Ten spins with all-to-all anisotropic exchange: bounds from sums of squares

Ten spins ½ in a fully symmetric state have ferromagnetic couplings along x and ferromagnetic ones along y, in a field (0, 0, 25). On the 11 states of S = 5, with [S_x, S_y] = iS_z,
H = −2 S_x² − S_y² − 25 S_z.
Bound the lowest eigenvalue E.

Bounds are rounded outwards (lower ones down, upper ones up). Gaps and percentages come from the printed numbers, unless stated otherwise.

A coherent state along the unit vector n has ⟨S_x²⟩ = 22.5 n_x² + 2.5, so ⟨H⟩ = −45 n_x² − 22.5 n_y² − 125 n_z − 7.5. At n = (0, 0, 1), E ≤ −132.500. At the unrounded minimum the curvatures of ⟨H⟩/S are 7.000 and 16.00, so harmonic fluctuations would lower its −132.5000 by (√16.00 − √7.000)²/4, to −132.9585 (uncertified). With m the projection on the unrounded best n, the states m = 4 and 3 lie 11.5 and 26.0 above m = 5, and |⟨5|H|3⟩| ≈ 3.35. Mixing m ≥ 3 gives E ≤ −132.9257 and m ≥ 1 gives E ≤ −132.9363.

Berezin–Lieb. H is an integral over coherent-state projectors, which resolve the identity, of a function found by S_x → 6 n_x and S_x² → 6·6.5 n_x² − 3. So E is at least that function's minimum on the sphere. The function is −78 n_x² − 39 n_y² − 150 n_z + 9. Adding 78 (n² − 1) and completing squares, E ≥ 9 − 78 − 75²/78 ≥ −141.116.

Real squares. Adding 2.3 times the Casimir S_x² + S_y² + S_z² = 30 gives H + 69 = 0.3 S_x² + 1.3 S_y² + 2.3 S_z² − 25 S_z. Completing each square, E ≥ −69 − 12.5²/2.3 ≥ −136.935. Equality would need the sharp values S_x = 0, S_y = 0 and S_z ≈ 5.43, against ΔS_x ΔS_y ≥ |⟨S_z⟩|/2 ≈ 2.715.

Complex squares are positive too, and bring in the commutators:
A = 0.47 S_x + 0.83 iS_y, A†A = 0.2209 S_x² + 0.6889 S_y² − 0.3901 S_z,
B = 2.47 S_z − 12.085, B†B = 6.1009 S_z² − 59.6999 S_z + 146.047225.
With 2.47 times the Casimir,
H + 74.1 = 0.47 S_x² + 1.47 S_y² + 2.47 S_z² − 25 S_z = A†A/0.47 + B†B/2.47 + r S_y² − 12.085²/2.47,
where r = 1.47 − 0.83²/0.47 ≈ 0.0043 > 0. So E ≥ −74.1 − 12.085²/2.47 ≥ −133.229.

Diagonalization gives E ≤ −132.936392, which is about 0.436 below the best coherent state's −132.5000. Gaps are shares of that 0.436. The ground state's unrounded moments give ⟨A†A/0.47⟩ ≈ 0.10, ⟨B†B/2.47⟩ ≈ 0.18 and ⟨r S_y²⟩ ≈ 0.0075. The harmonic estimate is too low by 5.1%. The best sums of squares of polynomials of degree d in the spin give these bounds, beside the (uncertified) moments of their dual solutions. Each row has its own certificate, which isn't printed, so d = 1 can beat the rounded squares above.
d | operators | E ≥ | gap | ⟨S_x²⟩ | ⟨S_y²⟩ | ⟨S_z²⟩ | ⟨S_z⟩ | time
1 | 4 | −133.220181 | 65% | 4.40 | 1.38 | 24.23 | 4.92 | 30 ms
2 | 9 | −132.936396 | 0.00092% | 3.52 | 1.76 | 24.73 | 4.97 | 70 ms
exact | – | −132.936393 | – | 3.52 | 1.76 | 24.73 | 4.97 | –

For other spins, with the linear terms multiplied by S/5, the energy, that scale and each method's gap are below. The row S = 5 uses the figures above, and the others unrounded ones.
S | E ≤ | scale | Berezin–Lieb | real squares | d = 1 | d = 2
5/2 | −35.155 | 0.156 | 3008% | 1169% | 146% | ≤0.01%
5 | −132.936 | 0.436 | 1876% | 917% | 65% | 0.00092%
10 | −516.059 | 1.06 | 1646% | 787% | 31% | ≤0.01%
20 | −2032.365 | 2.37 | 1528% | 720% | 15% | ≤0.01%